LiB⁷⁺ at a bond length of 4, 5gδ state: a lower bound for an excited state, by cutting at its nodes

An electron moves around two fixed nuclei on the z axis: A, of charge 5, at z = −2, and B, of charge 3, at z = 2. The boron nucleus is A, not B. The electron's distances are a from A and b from B. In atomic units, without the constant Coulomb energy between A and B,
  H = −∇²/2 + V, with V = −5/a − 3/b.
Use the prolate spheroidal coordinates λ = (a + b)/4 and μ = (a − b)/4, and let p = λ² − μ², so that λ ≥ 1, −1 ≤ μ ≤ 1 and V = μ/p − 4λ/p. The eigenfunctions with angular momentum 2 about the axis can be taken to be (x + iy)² times a function of λ times a function of μ. E is the energy of the one with no nodes in λ and two nodes in μ, named here by its united-atom limit. Numerically, E ≈ −1.29960 (computed). The task is to prove E ≥ −1.301 without a basis set.

With the factor (x + iy)² taken out, 8p(H + 1.301) acts as the sum of
  L = −(λ² − 1)∂²/∂λ² − 6λ∂/∂λ + 10.408λ² − 32λ and
  M = −(1 − μ²)∂²/∂μ² + 6μ∂/∂μ + 8μ − 10.408μ².
Let F be L's eigenvalue with no nodes, and G be M's with two nodes. If −1.301 is replaced by a higher energy, F + G falls, because p > 0, and it vanishes at E. So the claim is that F + G ≥ 0. Numerically F ≈ −10.0378 and G ≈ 10.0685, so the two lower bounds can afford to lose 0.0307 between them.

To bound an eigenvalue with n nodes, cut the range at any n points. Vanishing there is n conditions, so by the min–max principle the eigenvalue is at least the lowest of the pieces' own lowest eigenvalues, for functions that vanish at the cuts. Nothing is lost if the cuts are at the true nodes. By Barta's inequality, a piece's lowest eigenvalue is at least the infimum of w = Lφ/φ, or Mφ/φ, for any smooth φ that is positive inside it. Take φ to be exp(−S) times a factor that vanishes at the cuts, with separate coefficients in S on each piece. Each round works on one variable, and first tries moving its cuts, if any are free to move. If there are none, or that wins back too little of the loss, it adds a term instead. The terms to try are drawn at random from a short list, with some constants sized from the computed mean of λ. They are judged by the total over the pieces, since moving the cuts can share out a gain. Optimized values are only computed. The losses come from the printed numbers, as does the final percentage, which is rounded up.

λ needs no cut.
On λ ≥ 1, with φ = exp(−αλ),
  w = −α²(λ² − 1) + (6α − 32)λ + 10.408λ².
The best choice is α ≈ 2.35, for which inf w ≈ −10.87.

First cut μ at the nodes of the united atom's spherical harmonic, μ = −0.38 and 0.38. With only μ in S, some piece has no bound (computed), so include μ² too.
On −1 ≤ μ ≤ −0.38, with φ = (−0.38 − μ) exp(−αμ − βμ²),
  w = 2β(1 − μ²) + (8 − 6α)μ − (12β + 10.408)μ² − 2α(1 − μ²)/(−0.38 − μ) − 6μ/(−0.38 − μ) − 4βμ(1 − μ²)/(−0.38 − μ) − (1 − μ²)(α + 2βμ)².
The best choice is α ≈ 0.995 and β ≈ −0.443, for which inf w ≈ 2.3.
On −0.38 ≤ μ ≤ 0.38, with φ = (0.38 + μ)(0.38 − μ) exp(−αμ − βμ²),
  w = 2β(1 − μ²) + (8 − 6α)μ − (12β + 10.408)μ² − (14μ² − 2)/((0.38 + μ)(0.38 − μ)) − 4αμ(1 − μ²)/((0.38 + μ)(0.38 − μ)) − 8βμ²(1 − μ²)/((0.38 + μ)(0.38 − μ)) − (1 − μ²)(α + 2βμ)².
The best choice is α ≈ 0.189 and β ≈ −0.271, for which inf w ≈ 13.2.
On 0.38 ≤ μ ≤ 1, with φ = (μ − 0.38) exp(−αμ − βμ²),
  w = 2β(1 − μ²) + (8 − 6α)μ − (12β + 10.408)μ² + 2α(1 − μ²)/(μ − 0.38) + 6μ/(μ − 0.38) + 4βμ(1 − μ²)/(μ − 0.38) − (1 − μ²)(α + 2βμ)².
The best choice is α ≈ −1.09 and β ≈ −0.024, for which inf w ≈ 14.1.

Round 1. The bounds lose 0.83 on F and 7.8 on G, so work on G. The lowest piece is −1 ≤ μ ≤ −0.38. A piece's level rises as it shrinks, so adjust the cuts numerically, towards equal bounds. Rounded, the new cuts are at μ = −0.573 and 0.213, and inf w on the pieces is 9.974, 9.974 and 9.988.

Round 2. The bounds lose 0.83 on F and 0.095 on G, so work on F. The best S is about 2.35λ, for which w is −8.26, −10.34, −10.21, 16.52 and 174.99 at λ = 1.1, 1.5, 2.2, 4.2 and 8. Try another term in S:
  term | inf w
  λ³ | not tried, as it would send w to −∞ for large λ
  ln(3 + λ) | −10.463
  ln(1 + λ) | −10.183
  1/(1 + λ) | −10.105
  λ² | not tried, as it would send w to −∞ for large λ
Keep 1/(1 + λ), so that S = αλ + β/(1 + λ).

Round 3. The bounds lose 0.067 on F and 0.095 on G, so work on G. An attempt to move the cuts gains little. The piece whose bound is furthest below its own computed level is 0.213 ≤ μ ≤ 1, where the best S is about −0.3294μ − 0.233μ², for which w is 19.339, 10.183, 10.002, 10.077 and 10.041 at μ = 0.25, 0.43, 0.61, 0.78 and 0.94. Try another term in S:
  term | inf w on each piece
  1/(2 + μ) | 10.018, 10.030, 10.096
  μ³ | 10.022, 10.042, 10.087
  ln(2 − μ) | 10.023, 10.038, 10.076
Keep μ³, which has the highest total, so that S = αμ + βμ² + γμ³.

Round 4. The bounds lose 0.067 on F and 0.047 on G, so work on F. The best S is about 2.852λ + 3.75/(1 + λ), for which w is −10.067, −10.053, −10.062, −4.045 and 49.500 at λ = 1.1, 1.5, 2.2, 4.2 and 8. Try another term in S:
  term | inf w
  1/λ | −10.0506
  ln(3 + λ) | −10.0423
  ln(1 + λ) | −10.0397
Keep ln(1 + λ), so that S = αλ + β/(1 + λ) + γ ln(1 + λ).

Round 5. The bounds lose 0.0019 on F and 0.047 on G, so work on G. The lowest piece is −1 ≤ μ ≤ −0.573. A piece's level rises as it shrinks, so adjust the cuts numerically, towards equal bounds. Rounded, the new cuts are at μ = −0.5736 and 0.2115, and inf w on the pieces is 10.0591, 10.0589 and 10.0586.

The bounds are now about −10.0397 and 10.0586, whose sum is safely positive. So it is enough to prove F ≥ −10.05 and G ≥ 10.05. On each piece, try subsets of the terms, and keep the fewest that leave room for rounding. Round their coefficients one at a time, optimizing the rest again. With these rounded coefficients, each piece's inequality is one for a polynomial on an interval, and is proved by Bernstein subdivision:
  λ ≥ 1: φ = exp(−S) with S = 3.18λ + 1.8/(1 + λ) − 1.6 ln(1 + λ) gives w ≥ −10.05
  −1 ≤ μ ≤ −0.5736: φ = (−0.5736 − μ) exp(−S) with S = 3.269μ + 0.88μ² + 0.3μ³ gives w ≥ 10.05
  −0.5736 ≤ μ ≤ 0.2115: φ = (0.2115 − μ)(0.5736 + μ) exp(−S) with S = 0.81μ − 0.464μ² − 0.05μ³ gives w ≥ 10.05
  0.2115 ≤ μ ≤ 1: φ = (μ − 0.2115) exp(−S) with S = −0.663μ + 0.21μ² − 0.2μ³ gives w ≥ 10.05
Hence F + G ≥ 0, and E ≥ −1.301, which is within 0.11% of the computed E.